Enclosing the natural occupation numbers of triplet GaN

GaN has a bond of 2.02 Å, with z pointing from Ga to N. Ĥ is the Coulomb Hamiltonian of 8 electrons (30 more are frozen) in 8 orbitals: 8σ² 9σ² 10σ² 4π² of Hartree–Fock (ROHF) in cc-pVTZ, and the 3 virtual combinations closest to the STO-3G space. Its rounded integrals define a finite-basis problem, not the continuum one. Energies are in mEh, with totals counted from E(ROHF) = −1977.678 Eh. The spin-averaged Fock levels are 8σ −932 (85% on N), 9σ −479 (51% on Ga), 10σ −318 (65% on Ga), 4π −148 (95% on N), 5π 136 (96% on Ga) and 11σ 341 (72% on Ga). Percentages are uncertified weights of orbitals on atoms and, below, of vectors in excitations i → a of the ROHF determinant (only the largest are listed).

ψ is the lowest of 584 ³A₂ states (in C₂v), and n₁ ≥ … ≥ n₈ are the eigenvalues of its spin-summed one-electron density matrix. Given sharp floors L under its energy and β under the next level, bound them from the energies E and occupations of trial states φ: configuration interaction truncated by excitation rank. Bounds are rounded outwards. Widths are taken from the printed bounds; other table entries, intermediate steps and diagnostics use unrounded values.

As an exception, sums of occupations come from their rounded bounds. The margin (±) from Weyl's inequality is rounded up.

The second ³A₂ level (69% 10σ² → 4π 5π), rounded down, is β = 160. A verified Cholesky factorization of Ĥ − β plus a rank-one term proves that only ψ lies below it (this step needs the whole matrix, and is not timed below). A converged Temple bound gives L ≈ −44.269. By Eckart, the angle between φ and ψ has sin²θ ≤ (E − L)/(β − L). Half of any orbital's occupation is a probability, sin²α, and no measurement separates two states by more than their angle, so α moves by at most θ. By min–max this holds for each n_k.

CISD lies 1.9298 above L, so θ ≤ arcsin √(1.9298/204.269) ≈ 0.09736. Its n₆ = 0.0329 has α = 0.1286, so ψ's lies between 2 sin²(0.1286 − θ) and 2 sin²(0.1286 + θ), in [0.001, 0.101]. Its n₃ = 1.9319 has α = 1.3852, so ψ's lies between 2 sin²(1.3852 − θ) and 2 sin²(1.3852 + θ), in [1.844, 1.985]. Weyl's inequality with the trace distance gives only n₆ = 0.0329 ± 0.195, which does not even prove it positive. The last column divides by the uncertified true n₆ = 0.0366.
φ | dimension | ms to find φ | E − L | θ ≤ | true θ (uncertified) | n₃ of φ | of ψ | n₆ of φ | of ψ | width/n₆
ROHF | 1 | <0.1 | 44.3 | 0.485 | 0.25 | 2 | [1.566, 2] | 0 | [0, 0.434] | 12
CIS | 12 | 0.3 | 41.4 | 0.468 | 0.24 | 1.9948 | [1.509, 2] | 0.0052 | [0, 0.491] | 13
CISD | 91 | 1 | 1.93 | 0.0974 | 0.040 | 1.9319 | [1.844, 1.985] | 0.0329 | [0.001, 0.101] | 2.7
CISDT | 280 | 6 | 0.802 | 0.0628 | 0.023 | 1.9298 | [1.876, 1.969] | 0.0346 | [0.009, 0.075] | 1.8
CISDTQ | 496 | 22 | 0.0125 | 0.00783 | 0.0024 | 1.9257 | [1.919, 1.932] | 0.0366 | [0.0325, 0.0410] | 0.23
CISDTQ5 | 580 | 33 | 9.75×10⁻⁵ | 0.000691 | 0.00018 | 1.9256 | [1.9250, 1.9262] | 0.0366 | [0.03627, 0.03702] | 0.020

With CISDTQ5's θ ≤ 0.000691:
occupation | φ's natural orbital | in φ | α | in ψ
n₁ | 77% 8σ | 1.99630 | 1.52778 | [1.99618, 1.99642]
n₂ | 56% 9σ | 1.97129 | 1.45069 | [1.97095, 1.97162]
n₃ | 73% 10σ | 1.92560 | 1.37670 | [1.9250, 1.9262]
n₄, n₅ | 100% 4π | 0.99856 | 0.78468 | [0.9971, 1]
n₆, n₇ | 100% 5π | 0.03665 | 0.13578 | [0.03627, 0.03702]
n₈ | 100% 11σ | 0.03639 | 0.13531 | [0.03602, 0.03677]

The weak occupations, from n₆ on, add up to [0.1085, 0.1109], while 8 less the others gives [0.1057, 0.1137]. Between 0.02 and 1.98, a common rule for choosing active orbitals, lie n₂ to n₈, and provably no others. Lowering L by 0.1 would widen n₆ to [0.025, 0.050], by 1 to [0.008, 0.084] and by 10 to [0, 0.240].